Density-matrix bounds for HBN⁻ as the B–N bond stretches, (6e, 6o)

The model geometry is linear, with these bond lengths in Å: B–N 1.26; B–H 1.20. From there B–N is set to r = 1.1, 1.26, 1.5, 1.8, 2.1, 2.5 and 3.2 Å, the pieces moving rigidly. At each point H is the Coulomb Hamiltonian of 6 electrons in the 6 natural orbitals of a ¹A₁ CASSCF/def2-SVP solution, with 4 inner orbitals (4 a₁) kept full. This finite model is defined by its integrals in double precision, and its lower bounds say nothing about the continuum.

Orbitals at 1.26 Å (C2v labels; main atomic weights):
1 (a₁): σ(B–N); N 2p 59%, B 2p 18%
2 (b₁), 3 (b₂): π(B–N); N 2p 59%, B 2p 41%
4 (b₁), 5 (b₂): π*(B–N); B 2p 55%, N 2p 41%
6 (a₁): σ*(B–N); B 2s 44%, N 2s 17%, N 2p 16%

E(r) is H's lowest singlet eigenvalue, in millihartree (mEh) from −79.600 hartree. The correlation energy will mean its depth below the restricted Hartree–Fock solution of H that is reached from Φ, the closed-shell determinant of these orbitals with most weight in that state. How do the lower bounds hold up along this path, and do MP2 or coupled cluster fall below them?

Energy bounds are rounded outwards (lower ones down, upper ones up), and MP2, CCSD and CCSD(T) energies towards E. The bounds' gaps, and the percentages that follow, come from the printed numbers.

⟨H⟩ is linear in the one- and two-electron density matrices (the moments), so its minimum under conditions that every state obeys is a lower bound, here certified in interval arithmetic. The minimizing moments are called the optimum. With annihilators a, occupations n = a†a and their total N, ⟨B†B⟩ ≥ 0 for any linear combination B of monomials aa (D), a†a† (Q) or a†a (G). For aaa (T1) or a†aa (T2), the three-electron terms cancel in ⟨B†B + BB†⟩ ≥ 0. The moments are spin-invariant, and obey the sum rules ⟨X(N − 6)⟩ = ⟨XS_z⟩ = 0 for X = 1 or a†a.

Full CI gives the trial state Ψ (¹A₁), which is numerically exact, so the gaps below are the lower bounds' own slack.
r | natural occupations | weight of Φ | correlation energy | E ≤
1.1 Å | 1.99 1.96 1.96 0.04 0.04 0.02 | 0.95 | 91.4 | −46.264
1.26 Å | 1.98 1.94 1.94 0.06 0.06 0.02 | 0.93 | 110 | −110.436
1.5 Å | 1.96 1.90 1.90 0.10 0.10 0.04 | 0.89 | 144 | −71.767
1.8 Å | 1.91 1.82 1.82 0.18 0.18 0.09 | 0.80 | 192 | 24.96
2.1 Å | 1.82 1.68 1.68 0.32 0.32 0.19 | 0.65 | 227 | 104.07
2.5 Å | 1.58 1.40 1.40 0.60 0.60 0.42 | 0.36 | 250 | 162.06
3.2 Å | 1.23 1.11 1.11 0.89 0.89 0.77 | 0.12 | 276 | 186.57

Lower bounds, with each gap as a share of the correlation energy:
r | DQ | DQG | DQG+T1 | DQG+T1+T2
1.1 Å | −454 (446%) | −49.08 (3.1%) | −48.179 (2.1%) | −46.665 (0.44%)
1.26 Å | −627 (470%) | −114.43 (3.6%) | −113.32 (2.6%) | −111.134 (0.63%)
1.5 Å | −794 (502%) | −78.81 (4.9%) | −76.97 (3.6%) | −73.250 (1.0%)
1.8 Å | −979 (523%) | 11.94 (6.8%) | 15.43 (5.0%) | 21.67 (1.7%)
2.1 Å | −1143 (549%) | 87.04 (7.5%) | 92.00 (5.3%) | 98.13 (2.6%)
2.5 Å | −1338 (600%) | 145.02 (6.8%) | 148.31 (5.5%) | 154.16 (3.2%)
3.2 Å | −1590 (644%) | 176.00 (3.8%) | 178.86 (2.8%) | 180.35 (2.3%)
mean seconds | 0.06 | 0.1 | 0.2 | 0.6

Next is the DQG optimum, uncertified. An eigenvalue is the least value of a condition's mean square over B with coefficients of norm 1 (– if above −10⁻⁵).
r | DQG gap | largest difference from Ψ's occupations | T1 eigenvalue | T2 eigenvalue | gap closed by T1
1.1 Å | 2.816 | 0.0031 | −0.0026 | −0.0036 | 32%
1.26 Å | 3.994 | 0.0057 | −0.0024 | −0.0036 | 28%
1.5 Å | 7.043 | 0.013 | −0.0029 | −0.0068 | 26%
1.8 Å | 13.02 | 0.019 | −0.014 | −0.021 | 27%
2.1 Å | 17.03 | 0.0009 | −0.023 | −0.034 | 29%
2.5 Å | 17.04 | 0.056 | −0.039 | −0.059 | 19%
3.2 Å | 10.57 | 0.076 | −0.050 | −0.15 | 27%

At 1.26 Å, Ψ has the leading weights |222000⟩ 0.933, |211110⟩ 0.018, |202200⟩ 0.014 (digits are occupations of that point's natural orbitals, in order). The DQG optimum violates T1, for example on orbitals 1 [σ(B–N)], 2 [π(B–N)], 4 [π*(B–N)] and 6 [σ*(B–N)]. Take B₁ = a₆↓a₄↑a₁↑ and B₂ = a₄↓a₄↑a₂↑ (braces are anticommutators).
rounded mean of | Ψ | DQG
{B₁†, B₁} = n₁↑n₄↑n₆↓ + (1−n₁↑)(1−n₄↑)(1−n₆↓) = 1 − n₁↑ − n₄↑ − n₆↓ + n₁↑n₄↑ + n₁↑n₆↓ + n₄↑n₆↓ | 0.0082 | 0.0083
{B₂†, B₂} = n₂↑n₄↑n₄↓ + (1−n₂↑)(1−n₄↑)(1−n₄↓) | 0.0008 | −0.0002
{B₁†, B₂} = [n₄↑ + (1−n₄↑)]a†₁↑a†₆↓a₄↓a₂↑ = a†₁↑a†₆↓a₄↓a₂↑ | 0.0013 | 0.0024
The last column's −0.0002 for B₂ is already impossible, and the cross term makes it worse. For B = B₁ − 3B₂, ⟨B†B + BB†⟩ = 0.0083 − 9×0.0002 − 6×0.0024 = −0.0079, against 0.0076 in Ψ. Alone, this 2×2 block gives E ≥ −114.41, closing 0.5% of the gap.

That optimum also violates T2, for example on orbitals 1 [σ(B–N)], 3 [π(B–N)], 4, 5 [π*(B–N)] and 6 [σ*(B–N)]. Take B₁ = a†₄↓a₅↑a₃↑ and B₂ = a†₄↓a₆↑a₁↑.
rounded mean of | Ψ | DQG
{B₁†, B₁} = n₃↑(1−n₄↓)n₅↑ + (1−n₃↑)n₄↓(1−n₅↑) = n₄↓ − n₃↑n₄↓ + n₃↑n₅↑ − n₄↓n₅↑ | 0.0011 | 0.0006
{B₂†, B₂} = n₁↑(1−n₄↓)n₆↑ + (1−n₁↑)n₄↓(1−n₆↑) | 0.0011 | 0.0003
{B₁†, B₂} = [(1−n₄↓) + n₄↓]a†₃↑a†₅↑a₆↑a₁↑ = a†₃↑a†₅↑a₆↑a₁↑ | −0.0006 | −0.0009
In the last column the cross term's size exceeds the Cauchy–Schwarz limit √(0.0006×0.0003) = 0.0004. For B = B₁ + B₂, ⟨B†B + BB†⟩ = 0.0006 + 0.0003 − 2×0.0009 = −0.0009, against 0.0010 in Ψ. Alone, this 2×2 block gives E ≥ −114.41, closing 0.5% of the gap.

At 2.5 Å, where the DQG gap is largest in mEh, Ψ has the leading weights |222000⟩ 0.364, |211110⟩ 0.104, |202200⟩ 0.097. The DQG optimum violates T1, for example on orbitals 1 [σ(B–N)], 2, 3 [π(B–N)], 4 [π*(B–N)] and 6 [σ*(B–N)]. Take B₁ = a₄↑a₃↑a₂↑ and B₂ = a₆↑a₃↑a₁↑.
rounded mean of | Ψ | DQG
{B₁†, B₁} = n₂↑n₃↑n₄↑ + (1−n₂↑)(1−n₃↑)(1−n₄↑) = 1 − n₂↑ − n₃↑ − n₄↑ + n₂↑n₃↑ + n₂↑n₄↑ + n₃↑n₄↑ | 0.030 | 0.020
{B₂†, B₂} = n₁↑n₃↑n₆↑ + (1−n₁↑)(1−n₃↑)(1−n₆↑) | 0.030 | 0.003
{B₁†, B₂} = [n₃↑ + (1−n₃↑)]a†₂↑a†₄↑a₆↑a₁↑ = a†₂↑a†₄↑a₆↑a₁↑ | 0.009 | 0.027
In the last column the cross term's size exceeds the Cauchy–Schwarz limit √(0.020×0.003) = 0.008. For B = B₁ − B₂, ⟨B†B + BB†⟩ = 0.020 + 0.003 − 2×0.027 = −0.031, against 0.042 in Ψ. Alone, this 2×2 block gives E ≥ 145.14, closing 0.7% of the gap.

That optimum also violates T2, for example on orbitals 1 [σ(B–N)], 2 [π(B–N)], 4, 5 [π*(B–N)] and 6 [σ*(B–N)]. Take B₁ = a†₅↓a₄↑a₂↑ and B₂ = a†₅↓a₆↑a₁↑.
rounded mean of | Ψ | DQG
{B₁†, B₁} = n₂↑n₄↑(1−n₅↓) + (1−n₂↑)(1−n₄↑)n₅↓ = n₅↓ + n₂↑n₄↑ − n₂↑n₅↓ − n₄↑n₅↓ | 0.030 | 0.015
{B₂†, B₂} = n₁↑(1−n₅↓)n₆↑ + (1−n₁↑)n₅↓(1−n₆↑) | 0.031 | 0.007
{B₁†, B₂} = [(1−n₅↓) + n₅↓]a†₂↑a†₄↑a₆↑a₁↑ = a†₂↑a†₄↑a₆↑a₁↑ | 0.009 | 0.027
In the last column the cross term's size exceeds the Cauchy–Schwarz limit √(0.015×0.007) = 0.010. For B = B₁ − B₂, ⟨B†B + BB†⟩ = 0.015 + 0.007 − 2×0.027 = −0.032, against 0.043 in Ψ. Alone, this 2×2 block gives E ≥ 145.14, closing 0.7% of the gap.

At 3.2 Å, Ψ has the leading weights |222000⟩ 0.125, |211110⟩ 0.110, |112101⟩ 0.088. The DQG optimum violates T2, for example on orbitals 1 [σ(B–N)], 2, 3 [π(B–N)] and 4, 5 [π*(B–N)]. Take B₁ = a†₂↓a₅↑a₁↑ and B₂ = a†₄↓a₃↑a₁↑.
rounded mean of | Ψ | DQG
{B₁†, B₁} = n₁↑(1−n₂↓)n₅↑ + (1−n₁↑)n₂↓(1−n₅↑) = n₂↓ − n₁↑n₂↓ + n₁↑n₅↑ − n₂↓n₅↑ | 0.155 | 0.213
{B₂†, B₂} = n₁↑n₃↑(1−n₄↓) + (1−n₁↑)(1−n₃↑)n₄↓ | 0.199 | 0.022
{B₁†, B₂} = −[n₁↑ + (1−n₁↑)]a†₄↓a†₅↑a₃↑a₂↓ = −a†₄↓a†₅↑a₃↑a₂↓ | −0.113 | −0.123
In the last column the cross term's size exceeds the Cauchy–Schwarz limit √(0.213×0.022) = 0.068. For B = B₁ + 2B₂, ⟨B†B + BB†⟩ = 0.213 + 4×0.022 − 4×0.123 = −0.191, against 0.499 in Ψ. Alone, this 2×2 block, the better of two tried, gives E ≥ 176.06, closing 0.6% of the gap.

MP2, CCSD (iterated from the CISD amplitudes) and CCSD(T) are floating-point values for the same H, on the restricted Hartree–Fock solution that Φ relaxes to. A value below a lower bound is marked with the first rung that shows it. A – means that the method was not run, the reference being too poor, or did not converge. Unmarked values lie above E.
r | HOMO–LUMO gap (hartree) | MP2 | CCSD | CCSD(T)
1.1 Å | 0.88 | −40.4 | −45.55 | −45.60
1.26 Å | 0.73 | −106.8 | −109.12 | −109.13
1.5 Å | 0.57 | −76.1 < DQG+T1+T2 | −68.6 | −68.7
1.8 Å | 0.44 | 6.5 < DQG | 32.9 | 30.4
2.1 Å | 0.33 | 176.0 | 117.4 | 85.1 < DQG
2.5 Å | 0.27 | 314.0 | 201.0 | 152.5 < DQG+T1+T2
3.2 Å | 0.19 | 389.3 | – | –
MP2 is below this H's exact energy at 1.5 Å and 1.8 Å, at 1.8 Å by at least 21.67 − 6.5 = 15.17 mEh (7.9% of the correlation energy). CCSD(T) is below this H's exact energy at 2.1 Å and 2.5 Å, at 2.1 Å by at least 98.13 − 85.1 = 13.03 mEh (5.7% of the correlation energy).

One point's lower bound and another's upper bound enclose E(3.2 Å) − E(1.26 Å), which the trial energies put at 297.006.
conditions | at least | at most | width over that
DQG | 176.00 − (−110.436) = 286.436 | 186.57 − (−114.43) = 301 | 4.9%
DQG+T1 | 178.86 − (−110.436) = 289.296 | 186.57 − (−113.32) = 299.89 | 3.6%
DQG+T1+T2 | 180.35 − (−110.436) = 290.786 | 186.57 − (−111.134) = 297.704 | 2.3%
DQG proves that 1.26 Å is the lowest of these points in this orbital space, whereas DQ cannot rule out 1.1 Å, 1.5 Å, 1.8 Å, 2.1 Å, 2.5 Å or 3.2 Å.